⁴⁷V in the d3/2–f7/2 shell model with a Gaussian force

⁴⁷V is modelled as seven protons and eight neutrons outside an inert ³²S core, in the finite basis of the orbits 0d3/2 and 0f7/2 at ε = 0 and 2.9 MeV. They interact only through the force v exp(−r₁₂²/(0.8 b)²), for oscillator orbitals of length b, with v = −40, −40, 8 and 8 MeV in triplet-even, singlet-even, triplet-odd and singlet-odd states. Bound the ground-state energy E, the lowest of 31,051 levels.

Bounds are rounded outwards (lower ones down, upper ones up). Gaps come from the printed numbers.

Diagonal elements of the interaction V, in MeV:
d3/2–d3/2, J = 0…3: −1.38, −1.04, −0.32, −1.54
d3/2–f7/2, J = 2…5: −2.13, −0.99, −0.59, −1.46 (T = 0) and 0.24, −0.15, 0.07, −1.19 (T = 1)
f7/2–f7/2, J = 0…7: −1.78, −0.91, −0.52, −0.62, −0.25, −0.65, −0.14, −1.55
Between J = 0 pairs in d3/2, f7/2, V ≈ [−1.38, −1.65; −1.65, −1.78].

Average over all determinants of protons (d3/2)⁴ (f7/2)³, neutrons (d3/2)⁴ (f7/2)⁴. Pair counts times means of the unrounded V, isospin 0 then 1, are 10·(−1.390) + 18·(−0.496) for d3/2–d3/2, 14·(−1.219) + 42·(−0.381) for d3/2–f7/2 and 6.75·(−1.039) + 14.25·(−0.302) for f7/2–f7/2. With Σε = 20.3, this centroid gives E ≤ −46.91.

H is the sum over 105 pairs of V + (ε₁ + ε₂)/14, whose lowest eigenvalues, with their (J, T), are at least −3.021 (0⁺, 1), −1.926 (2⁻, 0), −1.760 (1⁺, 0) and −1.646 (3⁺, 0). So E ≥ 105·(−3.021) ≥ −317.21. By Sasaki's bound one pair state holds at most (15 − 1)/2 = 7 pairs, so filling the multiplets gives E ≥ 21·(−3.021) + 35·(−1.926) + 21·(−1.760) + 28·(−1.646) ≥ −213.90.

Minimizing ⟨H⟩ over two-body density matrices that obey necessary conditions gives a lower bound. Coupled to good angular momentum, the matrix has 24 entries, with ⟨T²⟩ ≥ 3/4. D, Q and G require ⟨O†O⟩ ≥ 0 for O = aa, a†a† and a†a, and T1 and T2 require ⟨O†O + OO†⟩ ≥ 0 for a†a†a† and a†a†a, in blocks labelled by the rank, parity and isospin of O. Where a row's optimum clearly violates a block not yet imposed, one is named.
conditions | blocks, largest size | E ≥ | gap | violated eigenvalue | time
D | 16, 2 | −317.21 | 4860% | G(1⁺, 0): −12 | 20 ms
DQ | 32, 2 | −127.23 | 1374% | G(1⁺, 0): −2.9 | 30 ms
DG | 40, 2 | −56.82 | 82% | Q(0⁺, 1): −0.081 | 40 ms
DQG | 56, 2 | −56.41 | 74% | T2(3/2⁻, 1/2): −0.23 | 50 ms
+T1 | 89, 7 | −55.95 | 66% | T2(3/2⁻, 1/2): −0.11 | 90 ms
+T2 | 128, 20 | −54.13 | 32% | – | 0.3 s
From above, Hartree–Fock (0.1 s) gives −49.95 and diagonalization in the better parity sector (15,520 states, 1 s) gives −52.36. So −54.13 ≤ E ≤ −52.36 MeV, with the lower bound from the +T2 row, whose own certificate isn't printed. Gaps to that upper bound are shares of 5.45 MeV, the trial state's gain below the centroid.

In the trial state, the DQG certificate's squares make up its gap of 4.05 MeV (G 78%, D 18%, Q 4%). Of its 24 G blocks, these matter most. Listed, from unrounded values, are the lowest eigenvalue at the DQ optimum, the MeV lost if the block is dropped, its squares' value in the trial state, and the main transitions in its leading square.
block | eigenvalue | loss | value | transitions
(3⁺, 0) | −2.90 | 2.3 | 0.36 | 85% f7/2→f7/2, 15% d3/2→d3/2
(5⁺, 0) | −2.90 | 1.9 | 0.32 | 100% f7/2→f7/2
(1⁺, 1) | −0.69 | 1.5 | 0.96 | 60% f7/2→f7/2, 40% d3/2→d3/2
(2⁻, 1) | −0.58 | 1.4 | 0.65 | 91% f7/2→d3/2, 9% d3/2→f7/2
(1⁺, 0) | −2.90 | 0.98 | 0.21 | 83% d3/2→d3/2, 17% f7/2→f7/2
(2⁻, 0) | −2.45 | 0.57 | 0.13 | 90% f7/2→d3/2, 10% d3/2→f7/2
(5⁻, 0) | −2.45 | 0.33 | 0.18 | 84% f7/2→d3/2, 16% d3/2→f7/2
(4⁻, 0) | −2.45 | 0.16 | 0.07 | 95% f7/2→d3/2, 5% d3/2→f7/2

The orbits' occupations (uncertified), and the number of pairs in the fullest J = 0 isotriplet, with I the total spin:
optimum | d3/2 | f7/2 | pairs | ⟨I²⟩
DQ | 5.62 | 9.38 | 36.70 | −792.3
DQG | 7.35 | 7.65 | 4.09 | 0.0
+T1 | 7.39 | 7.61 | 4.07 | 0.0
+T2 | 7.58 | 7.42 | 3.56 | 1.0
Hartree–Fock | 8.00 | 7.00 | 3.00 | 27.3
diagonalization | 7.74 | 7.26 | 3.23 | 15.8

Neighbouring nuclei, with the same H, have these two lower bounds and upper bound:
nucleus | DQG | +T2, proton number fixed exactly | E ≤
⁴⁵V | −46.23 | −43.86 | −42.46
⁴⁶V | −51.54 | −49.16 | −47.49
⁴⁷V | −56.41 | −53.74 | −52.36
⁴⁸V | −60.98 | −58.31 | −56.20
⁴⁹V | −65.29 | −62.82 | −61.56
For ⁴⁷V itself, fixing the proton number sharpens the result to E ≥ −53.74 MeV. Removing a neutron from ⁴⁷V changes E by 3.20 to 6.25 MeV. E(⁴⁶V) + E(⁴⁸V) − 2E(⁴⁷V) is between −2.75 and 3.79, which leaves its sign open.